Quantum bond vibrations in a C₁₆H₁₂⁻ skeleton with two six-membered rings and one eight-membered ring

In a Su–Schrieffer–Heeger model without Coulomb terms, 17 π electrons in all, each of spin ½, move on 16 carbon atoms, bonded along 1–2–3–4–5–6–7–8–9–10–11–12–1, 4–11, 6–16–15–14–13–7. The one-electron matrix h has −t on each of the 18 bonds, and each t is the coordinate of its own untruncated oscillator, with the potential (t − 1)²/κ and the quantum ω. In units of an unstrained bond's hopping, κ = 1 and ω = 0.2. Enclose the ground energy E, counted from the free oscillators' zero-point energy.

Bounds are rounded outwards (lower ones down, upper ones up), and both terms of a bond's energy are rounded so as to lower it. The tables' gaps come from the printed numbers.

At t = 1, det(x + h) = x²(x − 1)(x + 1)(x² − 2)(x⁴ − 6x² + 7)(x⁶ − 9x⁴ + 21x² − 11). The occupied Hückel levels are −2.367, −2.101, −1.631, −1.414, −1.259, −1.000, −0.859, 0, 0, the last singly, which before rounding give −21.263. A Lewis structure that doubles 1–12, 2–3, 4–5, 6–16, 7–13, 8–9, 10–11, at t = 2, gives E ≤ −7·3 = −21.

At any geometry the electrons' energy is at least −tr|X| + μ, with X = h − μ, and tr|X| ≤ tr(A + XA⁻¹X)/2 for every matrix A > 0. That is quadratic in the t's, so H lies above a set of softened harmonic oscillators. For μ = 0 and a diagonal A, each atom adds −A/2. A bond gains −ct², with c the mean of 1/A on its two atoms, and its ground energy is −c/(1 − κc) + (ω/2)(√(1 − κc) − 1).
A = 2.5, as in McClelland's bound, gives E ≥ −16·1.25 − 18(0.6667 + 0.0226) = −32.4074. Better, take A = 2.4 on the twelve atoms with two bonds and 2.8 on the four atoms with three bonds:
eight bonds of type 2–2: c = 5/12, 1 − κc = 7/12, energy −0.7143 − 0.0237
eight bonds of type 2–3: c = 65/168, 1 − κc = 103/168, energy −0.6311 − 0.0217
two bonds of type 3–3: c = 5/14, 1 − κc = 9/14, energy −0.5556 − 0.0199
So E ≥ −(12·2.4 + 4·2.8)/2 − 8·0.738 − 8·0.6528 − 2·0.5755 = −32.2774.

From above, relaxing the bonds to t = 1 + κp, with p the bond order, moves the levels to −3.69, −3.33, −2.65, −2.28, −2.00, −1.63, −1.45, −0.20, 0.20, at an elastic cost of 6.524. From the unrounded levels, that determinant gives E ≤ −27.736, and mixing in states with one phonon and one electron–hole pair gives E ≤ −27.886 (30 ms). The tables give upper minus lower bound relative to the upper bound's gain over Hückel, here 6.623. The choice A = |X|, with μ at the Fermi level, makes the inequality exact at one geometry, but here μ lies on the half-filled level, so |X| is singular. The first two rows are worked above, and the last bound is a separate certificate with a full matrix A.
A | E ≥ | gap
a number | −32.4074 | 68%
by number of bonds | −32.2774 | 66%
optimized (30 ms) | −28.789 | 14%

The optimized A leaves frequencies of 0.25 to 0.80 times ω. Against the determinant it loses 1.053, 33% of that in the potential's minimum and 67% in zero-point energy, while the phonon admixture gains 0.150. Uncertified:
bonds | relaxed t | mean t in the lower bound
1–2 | 1.65 | 1.58
1–12 | 1.65 | 1.69
2–3 | 1.66 | 1.70
3–4 | 1.62 | 1.55
4–5 | 1.43 | 1.54
4–11 | 1.52 | 1.46
5–6 | 1.68 | 1.54
6–7 | 1.40 | 1.46
6–16 | 1.48 | 1.55
7–8 | 1.65 | 1.50
7–13 | 1.50 | 1.57
8–9 | 1.50 | 1.63
9–10 | 1.78 | 1.63
10–11 | 1.38 | 1.50
11–12 | 1.65 | 1.57
13–14 | 1.77 | 1.69
14–15 | 1.51 | 1.58
15–16 | 1.78 | 1.70

one change | range of relaxed t | E ≥, optimized A | E ≤ | gap
ω = 0.03 | as above | −28.150 | −27.761 | 6.0%
ω = 0.3 | as above | −29.130 | −27.950 | 18%
ω = 0.5 | as above | −29.760 | −28.063 | 25%
ω = 1 | as above | −31.169 | −28.289 | 41%
κ = 0.1 | 1.04 to 1.07 | −22.143 | −21.929 | 32%
κ = 0.2 | 1.08 to 1.15 | −22.916 | −22.593 | 24%
κ = 0.3 | 1.12 to 1.22 | −23.671 | −23.256 | 21%
κ = 1.2 | 1.45 to 1.94 | −30.235 | −29.209 | 13%
κ = 1.5 | 1.54 to 2.20 | −32.406 | −31.198 | 12%